Diffusion coefficient of an exclusion process with neighbour-dependent hopping

Each site of an infinite chain is empty (0) or holds a particle (1). Strings of adjacent sites change at these rates:
0100 ⇌ 0010: 2 both ways
0101 ⇌ 0011: 4 both ways
1100 ⇌ 1010: 4 both ways
1101 ⇌ 1011: 1 both ways
In equilibrium the sites are independent, and 0, 1 have probabilities 1/3, 2/3. Particles are conserved, so there is no gap: if nothing else is conserved, hydrodynamics predicts that a wave of small wave number k relaxes at the rate Dk². Bound the Green–Kubo coefficient D.

Bounds are rounded outwards (lower ones down, upper ones up). Percentages come from the printed bounds, and the one after “at least” is rounded down.

The density is 2/3, and the particle number's variance per site is χ = 2/9. By the Varadhan–Spohn formula, Dχ is the infimum of ΣPc(d + δG)². The sum is over the forward moves, of probability P, rate c and particle displacement d, and δG is the change in any weighted count G of local patterns. G = 0 gives Dχ ≤ (2/81)(2) + (4/81)(4) + (4/81)(4) + (8/81) = 44/81, so D ≤ 22/9.

Upper bounds. Let N count a pattern, with * for any site. Scaling one count optimally removes b²/A, where b = ΣPc·d·δG and A = ΣPc·δG². For G = N(1*11) − N(11*1), the flux Pc splits by (d, δG) as (1, −1): 1280/6561, (1, 0): 1796/6561, (1, 1): 416/6561, (1, 2): 8/729. The distinct gains from a pattern of up to 4 sites that contains no 0, alone or less its mirror image:
G | b | A | D ≤
N(1*11) | −40/729 | 152/729 | 2.380
N(1*11) − N(11*1) | −80/729 | 1984/6561 | 2.266

Lower bounds. Take other reversible rates a, of either sign, on the same moves, such that forward minus backward rates in a window equal h(window less its last site) − h(window less its first). Then ΣPa·δG = 0 for every G, and Cauchy–Schwarz gives Dχ ≥ (ΣPad)²/Σ(Pa²/c).
With each rule padded to 4 sites, take a = 3 for 0100→0010, 2 for 0101→0011, 2 for 1100→1010, 1 for 1101→1011. Then h = 3[*1*] − [*11] + [1*1] − [11*], where brackets test a pattern. So Dχ ≥ (10/27)²/(25/81), and D ≥ 2.
With each rule padded to 6 sites, take a = 6 for 001000→000100, 11 for 001001→000101, 11 for 101000→100100, 16 for 101001→100101, 9 for 001010→000110, 8 for 001011→000111, 14 for 101010→100110, 13 for 101011→100111, 9 for 011000→010100, 14 for 011001→010101, 8 for 111000→110100, 13 for 111001→110101, 6 for 011010→010110, 5 for 011011→010111, 5 for 111010→110110, 4 for 111011→110111. Then h = 6[**1**] + 5[**1*1] + 3[**11*] − 6[**111] − 5[*1**1] + 2[*1*1*] + 6[*1*11] + 3[*11**] − 6[*111*] − 5[1**1*] + 5[1*1**] + 6[11*1*] − 6[111**]. So Dχ ≥ (52/27)²/(5698/729), and D ≥ 2.135.

Optimizing over all patterns, or all such rates, within a window:
sites | independent choices of a | D ≥ | D ≤ | seconds
2 | – | – | 2.445 | <0.01
3 | – | – | 2.445 | <0.01
4 | 2 | 2.000 | 2.2653 | <0.01
5 | – | – | 2.2629 | 0.01
6 | 4 | 2.135 | 2.2590 | 0.05
7 | – | – | 2.2588 | 0.2
8 | 10 | 2.2487 | 2.2586 | 0.9
10 | 32 | 2.2564 | – | 2

So 2.2564 ≤ D ≤ 2.2586, a width of 0.097% of the upper bound. The uncorrelated estimate G = 0 is too high by at least 8.2%. With the same rates at other densities (a on 8 sites, G on 7):
density | bound from G = 0 | D ≥ | D ≤
2/11 | 2.562 | 2.468 | 2.473
2/5 | 2.800 | 2.564 | 2.579
6/7 | 1.756 | 1.696 | 1.699
18/19 | 1.302 | 1.292 | 1.293